Combining N-representability conditions on a budget: 8 electrons in 7 orbitals of cyclopropanone

Cyclopropanone (C₃H₄O, SMILES O=C1CC1, with its heavy atoms numbered from the left). Its heavy atoms lie in the yz plane. Bond lengths in Å: O–C2 1.19; C2–C3, C2–C4 1.46. We keep 8 electrons in 7 atom-centred combinations of RHF/6-31G orbitals, and freeze the other 22. They are 1 = sp(C2→C3), 2 = sp(C3→C2), 3 = sp(C2→C4), 4 = sp(C4→C2), 5 = px(O), 6 = px(C2), 7 = py(O).

H = Σ h_pq E_pq + ½ Σ (pq|rs)(E_pq E_rs − δ_qr E_ps), where E_pq = a_p†a_q + b_p†b_q, and a and b annihilate up and down electrons. Our bounds are for this finite model, defined by these rounded integrals, with h_pq = h_qp, (pq|rs) = (qp|rs) = (rs|pq) and all others zero. Repulsion integrals under 3 were replaced by their mean field. All energies are in millihartree.
h11 = −3549, h22 = −2664, h33 = −3549, h44 = −2664, h55 = −3563, h66 = −3387, h77 = −3564, h12 = −450, h13 = −58, h14 = −174, h17 = 101, h23 = −174, h24 = −101, h27 = −9, h34 = −450, h37 = −101, h47 = 9, h56 = −114
(11|11) = 828, (11|22) = 487, (11|33) = 647, (11|44) = 375, (11|55) = 353, (11|66) = 630, (11|77) = 356, (22|22) = 767, (22|33) = 375, (22|44) = 324, (22|55) = 228, (22|66) = 373, (22|77) = 227, (33|33) = 828, (33|44) = 487, (33|55) = 353, (33|66) = 630, (33|77) = 356, (44|44) = 767, (44|55) = 228, (44|66) = 373, (44|77) = 227, (55|55) = 817, (55|66) = 374, (55|77) = 735, (66|66) = 643, (66|77) = 365, (77|77) = 818
(12|12) = 13, (13|13) = 59, (14|14) = 3, (16|16) = 67, (17|17) = 3, (23|23) = 3, (34|34) = 13, (36|36) = 67, (37|37) = 3, (56|56) = 6, (57|57) = 41
(11|12) = 19, (11|13) = 37, (11|14) = 16, (11|17) = 15, (11|23) = 9, (11|34) = −8, (11|37) = −3, (11|56) = −14, (22|12) = 11, (22|13) = 38, (22|14) = 7, (22|17) = 9, (22|23) = −9, (22|27) = −5, (22|56) = −9, (33|12) = −8, (33|13) = 37, (33|14) = 9, (33|17) = 3, (33|23) = 16, (33|34) = 19, (33|37) = −15, (33|56) = −14, (44|13) = 38, (44|14) = −9, (44|23) = 7, (44|34) = 11, (44|37) = −9, (44|47) = 5, (44|56) = −9, (55|12) = −4, (55|13) = −27, (55|14) = 9, (55|17) = 6, (55|23) = 9, (55|27) = −10, (55|34) = −4, (55|37) = −6, (55|47) = 10, (55|56) = −17, (66|13) = 22, (66|14) = 11, (66|17) = 5, (66|23) = 11, (66|37) = −5, (66|56) = −8, (77|12) = −4, (77|13) = −32, (77|14) = 10, (77|17) = 6, (77|23) = 10, (77|27) = −12, (77|34) = −4, (77|37) = −6, (77|47) = 12, (77|56) = −15
(12|13) = 5, (13|14) = −3, (13|17) = 4, (13|23) = −3, (13|34) = 5, (13|37) = −4, (13|56) = −5, (15|16) = −4, (15|36) = −4, (16|35) = −4, (16|36) = 32, (16|46) = 3, (16|57) = −3, (26|36) = 3, (35|36) = −4, (36|57) = 3

What is the best lower bound on the energy E of the lowest singlet that we can find, if the conditions that we add to P, Q and G may cost 1500 in all? The variational 2-RDM (two-electron reduced density matrix) lower bound, or bootstrap, is a semidefinite program. Its unknowns are the one- and two-body moments (expectation values), and it minimizes ⟨H⟩ under conditions that the true state meets. The moments that it finds, the minimizer, need not be those of any state. They can be taken real, and averaged over spin rotations and the changes of orbitals' signs that leave H unchanged. We start with the sum rules ⟨N⟩ = 8, ⟨E_pq N⟩ = 8⟨E_pq⟩ and ⟨S²⟩ = 0, and with ⟨O†O⟩ ≥ 0 for every O that removes two electrons (the P condition), adds two (Q) or moves one (G).

For orbital 1, say, α1 = a1†a1, β1 = b1†b1, α1′ = 1 − α1, n1 = E11, m1 = 2 − n1, q1 = n1 − 1, S1 is its spin, and s1 projects on single occupation. A configuration lists the number of electrons in each orbital. The upper bound comes from a trial state, here the lowest singlet eigenvector, at −16945.130. Its main configurations, with their weights rounded down, are 1111112 18.6%, 1111202 9.0%, 0211112 7.1%, 1102112 7.1%, 1120112 6.0%, 2011112 6.0%. Numbers are computed in floating point unless they are called proved. Proved bounds are rounded outwards. Unproved energies and gains can be off by 1 in their last digit, as we round them so that they add up. Working uses the printed numbers, an expectation value given without working uses the unrounded moments, and a 0 may be a small number rounded.

P, Q and G give −16953.527, which leaves a gap of 8.397. We show a few of the moments, rounded, in units of 10⁻⁴. We mostly pick ones that differ a lot from the trial state's, or that a test below depends on.
moment | meaning | trial state | minimizer
q5 | excess electrons in px(O) | 2752 | 2798
q6 | excess electrons in px(C2) | −2745 | −2717
S1·S2 | spin correlation of sp(C2→C3) and sp(C3→C2) | −4066 | −4138
S1·S5 | spin correlation of sp(C2→C3) and px(O) | −148 | −278
S3·S4 | spin correlation of sp(C2→C4) and sp(C4→C2) | −4066 | −4138
S3·S5 | spin correlation of sp(C2→C4) and px(O) | −148 | −278
E17 | an electron from py(O) to sp(C2→C3) | −2364 | −2418
Against the trial state, the minimizer changes the terms of H that move no electrons by −12.65. Among the others, it saves most on moving an electron from py(O) to sp(C2→C3) (−1.64), then an electron from py(O) to sp(C2→C4) (−1.64), then an electron from sp(C2→C3) to sp(C2→C4) (−1.42).

Erdahl's T1 condition is ⟨O†O + OO†⟩ ≥ 0 for any sum O of products of three annihilators. The three-body terms cancel. T2 is like T1, but for products of a creator followed by two annihilators. The negative eigenvalues of the whole T1 matrix, over spin orbitals, add up to −1668 in those units, with most weight on products of the orbitals 125 (7%), 345 (7%), 126 (6%) and 346 (6%). Those of T2 add up to −8682, led by 6†12 (2%), 6†34 (2%), 5†12 (2%) and 5†34 (2%).

To find the numbered tests, we scan thousands of simple inequalities at the minimizer, and pick a few that it breaks, favouring short ones with a large estimated gain.

(1) This tests the amplitude for moving two electrons from sp(C2→C3) and sp(C3→C2) to sp(C2→C4) and sp(C4→C2) with the T1 operators u = a1a2a7 and v = a3a4a7, writing (u,v) for ⟨u†v + vu†⟩.
(u,u) = ⟨α1α2α7 + α1′α2′α7′⟩ = ⟨¼ + ¼ q1 + ¼ q2 + ¼ q1q2 − ¼ q1m7 − ¼ q2m7 + ⅓ S1·S2 + ⅓ S1·S7 + ⅓ S2·S7⟩ = 2500 + ¼(193) + ¼(486) + ¼(−3778) − ¼(375) − ¼(327) + ⅓(−4138) + ⅓(−219) + ⅓(−303) ≈ −3.6, which is already impossible
(v,v) = ⟨α3α4α7 + α3′α4′α7′⟩ = ⟨¼ + ¼ q3 + ¼ q4 + ¼ q3q4 − ¼ q3m7 − ¼ q4m7 + ⅓ S3·S4 + ⅓ S3·S7 + ⅓ S4·S7⟩ = 2500 + ¼(193) + ¼(486) + ¼(−3778) − ¼(375) − ¼(327) + ⅓(−4138) + ⅓(−219) + ⅓(−303) ≈ −3.6, which is already impossible
(u,v) = ⟨a3†a4†a2a1⟩ = ⟨⅙ E31E42 − ⅙ E41E32⟩ = ⅙(83) − ⅙(113) = −5
For O = u + v, (O,O) = −3.6 + (−3.6) + 2(−5) = −17.2, which is impossible. The trial state gives 7. Mixing in 17.2/24.2 ≈ 71% of the trial state would repair it, so alone it can close at most that much of the gap.

(2) X = q5 + q6, the electrons in px(O) and px(C2) less 2, takes integer values, so X² ≥ X.
⟨X⟩ = ⟨q5 + q6⟩ = 2798 + (−2717) = 81
⟨X²⟩ = ⟨2 − s5 − s6 + 2 q5q6⟩ = 20000 − 6032 − 6057 + 2(−3939) = 33
⟨½X(X − 1)⟩ = ½(33) − ½(81) = −24, which is impossible. The trial state gives 4.7.

(3) This tests the amplitude for moving two electrons from sp(C2→C3) and sp(C3→C2) to sp(C2→C4) and sp(C4→C2) with the T1 operators u = a1a2a7, v = a3a4a7 and w = a1a2a4.
(u,u) = ⟨α1α2α7 + α1′α2′α7′⟩ = ⟨¼ + ¼ q1 + ¼ q2 + ¼ q1q2 − ¼ q1m7 − ¼ q2m7 + ⅓ S1·S2 + ⅓ S1·S7 + ⅓ S2·S7⟩ = −4, which is already impossible
(v,v) = ⟨α3α4α7 + α3′α4′α7′⟩ = ⟨¼ + ¼ q3 + ¼ q4 + ¼ q3q4 − ¼ q3m7 − ¼ q4m7 + ⅓ S3·S4 + ⅓ S3·S7 + ⅓ S4·S7⟩ = −4, which is already impossible
(w,w) = ⟨α1α2α4 + α1′α2′α4′⟩ = ⟨¼ + ¼ q1q2 + ¼ q1q4 + ¼ q2q4 + ⅓ S1·S2 + ⅓ S1·S4 + ⅓ S2·S4⟩ = 190
(u,v) = ⟨a3†a4†a2a1⟩ = ⟨⅙ E31E42 − ⅙ E41E32⟩ = −5
(u,w) = ⟨−a4†a7 + a4†a7α1 + a4†a7α2⟩ = ⟨−⅙ E47 + ⅙ E47q1 + ⅙ E47q2 − ⅙ E17E41 − ⅙ E27E42⟩ = −27
(v,w) = ⟨−a1†a2†a7a3⟩ = ⟨−⅙ E13E27 + ⅙ E23E17⟩ = 20
For O = 15u + 11v + w, (O,O) = 225(−4) + 121(−4) + 190 + 330(−5) + 30(−27) + 22(20) = −3214, which is impossible. The trial state gives 1333.

(4) This tests the amplitude for moving an electron from py(O) to sp(C2→C3) with the T2 operators u = b5†a1a2, v = b5†a2a7 and w = b6†a1a3.
(u,u) = ⟨α1α2β5′ + α1′α2′β5⟩ = ⟨¼ + ¼ q1q2 − ¼ q1q5 − ¼ q2q5 + ⅓ S1·S2 + ⅓ S1·S5 + ⅓ S2·S5⟩ = 67
(v,v) = ⟨α2β5′α7 + α2′β5α7′⟩ = ⟨¼ + ¼ q2 − ¼ q5 − ¼ q2q5 − ¼ q2m7 + ¼ q5m7 + ⅓ S2·S5 + ⅓ S2·S7 + ⅓ S5·S7⟩ = 2007
(w,w) = ⟨α1α3β6′ + α1′α3′β6⟩ = ⟨¼ + ¼ q1q3 − ¼ q1q6 − ¼ q3q6 + ⅓ S1·S3 + ⅓ S1·S6 + ⅓ S3·S6⟩ = 2759
(u,v) = ⟨−a1†a7α2 + a1†a7β5⟩ = ⟨⅙ E17 − ⅙ E17q2 + ⅓ E17q5 + ⅙ E27E12 + ⅙ E57E15⟩ = 373
(u,w) = ⟨−a2†b6†b5a3⟩ = ⟨−⅓ E23E65 − ⅙ E63E25⟩ = −171
(v,w) = 0
For O = 17u − 3v + w, (O,O) = 289(67) + 9(2007) + 2759 − 102(373) + 34(−171) − 6(0) = −3675, which is impossible. The trial state gives 2459.

Braces limit O to some orbitals. Three sets in braces give the orbitals for each of O's three factors. Doublet or quartet limits O to that spin. We can ask that a few orbitals have a positive reduced density matrix, with only the electron numbers and spins that the other orbitals can complete. Its higher moments are new unknowns, shared with any other condition on those orbitals.
A condition's cost is its number of Lagrange multipliers: one for an equation or inequality, and r(r + 1)/2 for each spin block with r rows, which makes 3724 for P, Q and G. Its least eigenvalue is that of its matrix at the current minimizer, in the moments' units, with a row for each distinct product of operators. Its gain is the rise in the bound when we add it and solve again. A density matrix has a row for each allowed state. Higher moments are chosen to make the least eigenvalue as large as possible, even where kept conditions share them.
These are the candidates, each tried on its own. Some come from the tests. The others are of types drawn at random, with any orbitals picked from many choices for a large estimated gain, at this minimizer or at the one with another candidate added.
condition | cost | least eigenvalue | gain
(a) (1) alone | 1 | – | 0.651
(b) T1 on {1,3}{2,4}{4,7} | 126 | −26 | 1.105
(c) density matrices of {1,2,4}, {1,2,7} and {2,3,4} | 315 | −1.1 | 0.552
(d) T2 on {5,6}†{1,4,7}{2,3,4} | 731 | −30 | 1.567
(e) T1 on {1,2,3,4,7} | 875 | −32 | 2.670
(f) density matrix of {1,3,4,6} | 902 | −0.54 | 1.066
(g) density matrix of {1,2,3,4} | 902 | −1.2 | 2.224
(h) doublet T2 on {5,6}†{2,4,7}{1,2,3,4,7} | 903 | −39 | 1.456

Do the gains add? We try some pairs.
conditions | cost | sum of their gains | gain together
(a) and (c) | 316 | 1.203 | 1.080
(a) and (h) | 904 | 2.107 | 1.981
(b) and (e) | 1001 | 3.775 | 2.670
(b) and (g) | 1028 | 3.329 | 3.015
(c) and (e) | 1190 | 3.222 | 2.797
(c) and (f) | 1217 | 1.618 | 1.294
(c) and (h) | 1218 | 2.008 | 1.722
(d) and (e) | 1606 | 4.237 | 3.322
(d) and (h) | 1634 | 3.023 | 1.984
(e) and (g) | 1777 | 4.894 | 3.816
(e) and (h) | 1778 | 4.126 | 3.949
(f) and (g) | 1804 | 3.290 | 3.303
Of these pairs, (b) and (e) overlap most, by 1.105. (f) and (g) help each other most, by 0.013.

These are all the combinations that fit the budget and leave no room for another candidate.
conditions | cost | sum of their gains | gain together
(a), (b), (c) and (d) | 1173 | 3.875 | 2.315
(a), (b), (c) and (e) | 1317 | 4.978 | 2.797
(a), (b), (c) and (f) | 1344 | 3.374 | 2.287
(a), (b), (c) and (g) | 1344 | 4.532 | 3.108
(a), (b), (c) and (h) | 1345 | 3.764 | 2.722
We keep (a), (b), (c) and (g). Adding up the separate gains would have chosen (a), (b), (c) and (e), and lost 0.311.

The gap is now 5.289. What is still wrong with the minimizer?
moment | meaning | trial state | minimizer
S3·S5 | spin correlation of sp(C2→C4) and px(O) | −148 | −247
S3·S6 | spin correlation of sp(C2→C4) and px(C2) | 140 | 245
S4·S6 | spin correlation of sp(C4→C2) and px(C2) | −142 | −232
S5·S6 | spin correlation of px(O) and px(C2) | −4519 | −4548
E37 | an electron from py(O) to sp(C2→C4) | 2364 | 2396
Against the trial state, the minimizer changes the terms of H that move no electrons by −8.71. Among the others, it saves most on moving an electron from py(O) to sp(C2→C4) (−0.99), then an electron from py(O) to sp(C2→C3) (−0.57), then an electron from sp(C2→C3) to sp(C2→C4) (−0.36).

The negative eigenvalues of T1 add up to −1050, led by 345 (7%), 346 (7%), 126 (6%) and 456 (5%). Those of T2 add up to −5566, led by 6†56 (3%), 5†56 (2%), 5†34 (2%) and 5†12 (2%).

(5) This tests the amplitude for moving an electron from sp(C2→C4) to sp(C4→C2) with the T1 operators u = a3a5a6 and v = a4a5a6.
(u,u) = ⟨α3α5α6 + α3′α5′α6′⟩ = ⟨¼ + ¼ q3q5 + ¼ q3q6 + ¼ q5q6 + ⅓ S3·S5 + ⅓ S3·S6 + ⅓ S5·S6⟩ = 8
(v,v) = ⟨α4α5α6 + α4′α5′α6′⟩ = ⟨¼ + ¼ q4q5 + ¼ q4q6 + ¼ q5q6 + ⅓ S4·S5 + ⅓ S4·S6 + ⅓ S5·S6⟩ = 8
(u,v) = ⟨−a4†a3 + a4†a3α5 + a4†a3α6⟩ = ⟨−⅙ E43 + ⅙ E43q5 + ⅙ E43q6 − ⅙ E53E45 − ⅙ E63E46⟩ = −15
For O = u + v, (O,O) = 8 + 8 + 2(−15) = −14, which is impossible. The trial state gives 10.8.

(6) This tests the spins and occupations of sp(C2→C4), px(O) and px(C2) with the T2 operators u = b6†a5a6, v = b1†a1a5 and w = b3†a3a5.
(u,u) = ⟨α5α6β6′ + α5′α6′β6⟩ = ⟨½ s6 + ⅔ S5·S6⟩ = ½(6071) + ⅔(−4548) = 3.5
(v,v) = ⟨α1β1′α5 + α1′β1α5′⟩ = ⟨½ s1 + ⅔ S1·S5⟩ = ½(5783) + ⅔(−240) = 2731.5
(w,w) = ⟨α3β3′α5 + α3′β3α5′⟩ = ⟨½ s3 + ⅔ S3·S5⟩ = ½(5785) + ⅔(−247) ≈ 2728
(u,v) = ⟨a1†b6†b1a6⟩ = ⟨−⅔ S1·S6⟩ = −⅔(238) ≈ −159
(u,w) = ⟨a3†b6†b3a6⟩ = ⟨−⅔ S3·S6⟩ = −⅔(245) ≈ −163
(v,w) = ⟨−a1†b3†b1a3⟩ = ⟨⅔ S1·S3⟩ = ⅔(85) ≈ 57
For O = 18u + v + w, (O,O) = 324(3.5) + 2731.5 + 2728 + 36(−159) + 36(−163) + 2(57) = −4884.5, which is impossible. The trial state gives 2469.

T2′ extends T2 by letting each of its two squares add its own single annihilators, on any of the same orbitals, to O.
Leaving out each addition in turn would lose 0.000, 0.528, 0.093 and 1.564. So (1) could now be dropped. For comparison, P, Q and G would leave 2.479 with all of T1 at a cost of 6958, or 0.131 with all of T2′ at a cost of 74781.

For the conditions that we kept, the Lagrange multipliers write H as a constant plus terms with nonnegative expectation values (a sum-of-squares certificate, too long to print). Rounding them and the trial state, checking in exact arithmetic and rounding the result outwards proves −16950.420 ≤ E ≤ −16945.130.
Evaluating the certificate in the trial state shows where the remaining gap is, rounded so as to add up: 0.134 in P, 1.018 in Q, 2.902 in G, 0.306 in T1 on {1,3}{2,4}{4,7}, 0.424 in the density matrices of {1,2,4}, {1,2,7} and {2,3,4} and 0.505 in the density matrix of {1,2,3,4}. The other condition has under 0.001.